Anticommuting sets for an Ising model with Dzyaloshinskii–Moriya terms on an infinite chain with third-neighbour bonds

Each site has a spin ½ with Pauli matrices X, Y, Z, and a string is a product of these. H is the sum of h over all shifts of the site numbers. Enclose the ground-state energy per site, e₀, for
  (a) h = −3Z₁Z₂ − 2Z₁Z₄ + X₁Z₂ − Z₁X₂ + X₁Z₄ − Z₁X₄
  (b) h = −Z₁Z₂ − 3Z₁Z₄ + X₁Z₂ − Z₁X₂ + X₁Z₄ − Z₁X₄
  (c) h = −2Z₁Z₂ − 4Z₁Z₄ + X₁Z₂ − Z₁X₂ + X₁Z₄ − Z₁X₄

Bounds are rounded outwards (lower ones down, upper ones up). Percentages come from the rounded numbers as printed.

(a) Giving each term its own lowest eigenvalue, e₀ ≥ −9. After averaging the state over shifts, a string and its shifts have the same mean. These terms anticommute:
  Z₁Z₂ with X₁Z₂, Z₁X₂, X₁Z₄, X₂Z₃, X₂Z₅
  Z₁Z₄ with X₁Z₂, X₁Z₄, Z₁X₄, Z₃X₄, X₄Z₅, X₄Z₇
  X₁Z₂ with Z₁X₄, X₂Z₃, X₂Z₅
  Z₁X₂ with X₁Z₄, Z₂Z₃, Z₂Z₅, Z₂X₃, Z₂X₅
  X₁Z₄ with Z₃X₄, X₄Z₅, X₄Z₇
  Z₁X₄ with Z₃Z₄, X₃Z₄, Z₄Z₅, Z₄Z₇, Z₄X₅, Z₄X₇
A sum Σ aP of mutually anticommuting strings squares to Σ a², so it is at least −√(Σ a²). Splitting the terms into such groups,
  −Z₁X₂ − 3Z₁Z₂ + X₁Z₄ ≥ −√(1 + 9 + 1) = −√11
  X₁Z₂ − Z₁X₄ − 2Z₁Z₄ ≥ −√(1 + 1 + 4) = −√6
and e₀ ≥ −√6 − √11 ≥ −5.7662.

Putting a = ⟨P⟩ gives Σ⟨P⟩² ≤ 1 on any such set. These inequalities can be added with weights, even where the sets overlap. The weighted sets
  5 × {Z₁Z₂, Z₁X₂, X₁Z₄}
  4 × {Z₁Z₄, X₁Z₂, Z₁X₄}
  1 × {Z₁X₄, Z₃Z₄, X₃Z₄}
add up to 6⟨Z₁Z₂⟩² + 4⟨Z₁Z₄⟩² + 5⟨X₁Z₂⟩² + 5⟨Z₁X₂⟩² + 5⟨X₁Z₄⟩² + 5⟨Z₁X₄⟩² ≤ 10. By Cauchy–Schwarz, with each squared coupling divided by its coefficient in that sum,
  ⟨h⟩² ≤ 10·(9/6 + 4/4 + 1/5 + 1/5 + 1/5 + 1/5) = 33,
so e₀ ≥ −√33 ≥ −5.7446.

For an upper bound, take the uniform mixture with Z₁Z₂ = Z₂Z₃ = 1, repeated every two sites. Only products of the fixed strings have nonzero means, so ⟨Z₁Z₄⟩ = ⟨Z₂Z₅⟩ = 1, ⟨X₁Z₂⟩ = ⟨Z₁X₂⟩ = ⟨X₁Z₄⟩ = ⟨Z₁X₄⟩ = ⟨X₂Z₃⟩ = ⟨Z₂X₃⟩ = ⟨X₂Z₅⟩ = ⟨Z₂X₅⟩ = 0. The terms of h and of its shift by 1 give e₀ ≤ [−3 − 2 − 3 − 2]/2 = −5.

Hence −5.7446 ≤ e₀ ≤ −5, a gap of 15% of the trial energy's depth below the spectrum's mean (at 0). A ring of 12 sites gives −5.000 (uncertified).

(b) Term by term, e₀ ≥ −8. Grouping the terms,
  −Z₁X₂ − Z₁Z₂ + X₁Z₄ ≥ −√(1 + 1 + 1) = −√3
  X₁Z₂ − Z₁X₄ − 3Z₁Z₄ ≥ −√(1 + 1 + 9) = −√11
and e₀ ≥ −√3 − √11 ≥ −5.0487.

The weighted sets
  1 × {Z₁Z₂, Z₁X₂, X₁Z₄}
  2 × {Z₁Z₄, X₁Z₂, Z₁X₄}
  1 × {Z₁Z₄, X₁Z₄, Z₃X₄}
add up to ⟨Z₁Z₂⟩² + 3⟨Z₁Z₄⟩² + 2⟨X₁Z₂⟩² + 2⟨Z₁X₂⟩² + 2⟨X₁Z₄⟩² + 2⟨Z₁X₄⟩² ≤ 4. By Cauchy–Schwarz,
  ⟨h⟩² ≤ 4·(1 + 9/3 + 1/2 + 1/2 + 1/2 + 1/2) = 24,
so e₀ ≥ −2√6 ≥ −4.8990.

For an upper bound, take the state (unnormalized, with Z = 1 on ↑), repeated every two sites:
  |↓↓⟩ on sites 2 and 5, with ⟨X₂⟩ = ⟨X₅⟩ = ⟨X₂Z₅⟩ = ⟨Z₂X₅⟩ = 0, ⟨Z₂⟩ = ⟨Z₅⟩ = −1, ⟨Z₂Z₅⟩ = 1
A term's mean is the product of its parts' means in the blocks. The terms of h and of its shift by 1 give e₀ ≤ [−(−1)·(−1) − 3·(−1)·(−1) − (−1)·(−1) − 3]/2 = −4.

Hence −4.8990 ≤ e₀ ≤ −4, a gap of 22% of the trial energy's depth below the spectrum's mean (at 0). A ring of 12 sites gives −4.000.

(c) Term by term, e₀ ≥ −10. Grouping the terms,
  −Z₁X₂ − 2Z₁Z₂ + X₁Z₄ ≥ −√(1 + 4 + 1) = −√6
  X₁Z₂ − Z₁X₄ − 4Z₁Z₄ ≥ −√(1 + 1 + 16) = −3√2
and e₀ ≥ −3√2 − √6 ≥ −6.6922.

The weighted sets
  2 × {Z₁Z₂, Z₁X₂, X₁Z₄}
  3 × {Z₁Z₄, X₁Z₂, Z₁X₄}
  1 × {Z₁Z₄, X₁Z₄, Z₃X₄}
add up to 2⟨Z₁Z₂⟩² + 4⟨Z₁Z₄⟩² + 3⟨X₁Z₂⟩² + 3⟨Z₁X₂⟩² + 3⟨X₁Z₄⟩² + 3⟨Z₁X₄⟩² ≤ 6. By Cauchy–Schwarz,
  ⟨h⟩² ≤ 6·(4/2 + 16/4 + 1/3 + 1/3 + 1/3 + 1/3) = 44,
so e₀ ≥ −2√11 ≥ −6.6333.

For an upper bound, take the state, repeated every two sites:
  |↓↓⟩ on sites 2 and 5, with ⟨X₂⟩ = ⟨X₅⟩ = ⟨X₂Z₅⟩ = ⟨Z₂X₅⟩ = 0, ⟨Z₂⟩ = ⟨Z₅⟩ = −1, ⟨Z₂Z₅⟩ = 1
The terms of h and of its shift by 1 give e₀ ≤ [−2·(−1)·(−1) − 4·(−1)·(−1) − 2·(−1)·(−1) − 4]/2 = −6.

Hence −6.6333 ≤ e₀ ≤ −6, a gap of 11% of the trial energy's depth below the spectrum's mean (at 0). A ring of 12 sites gives −6.000.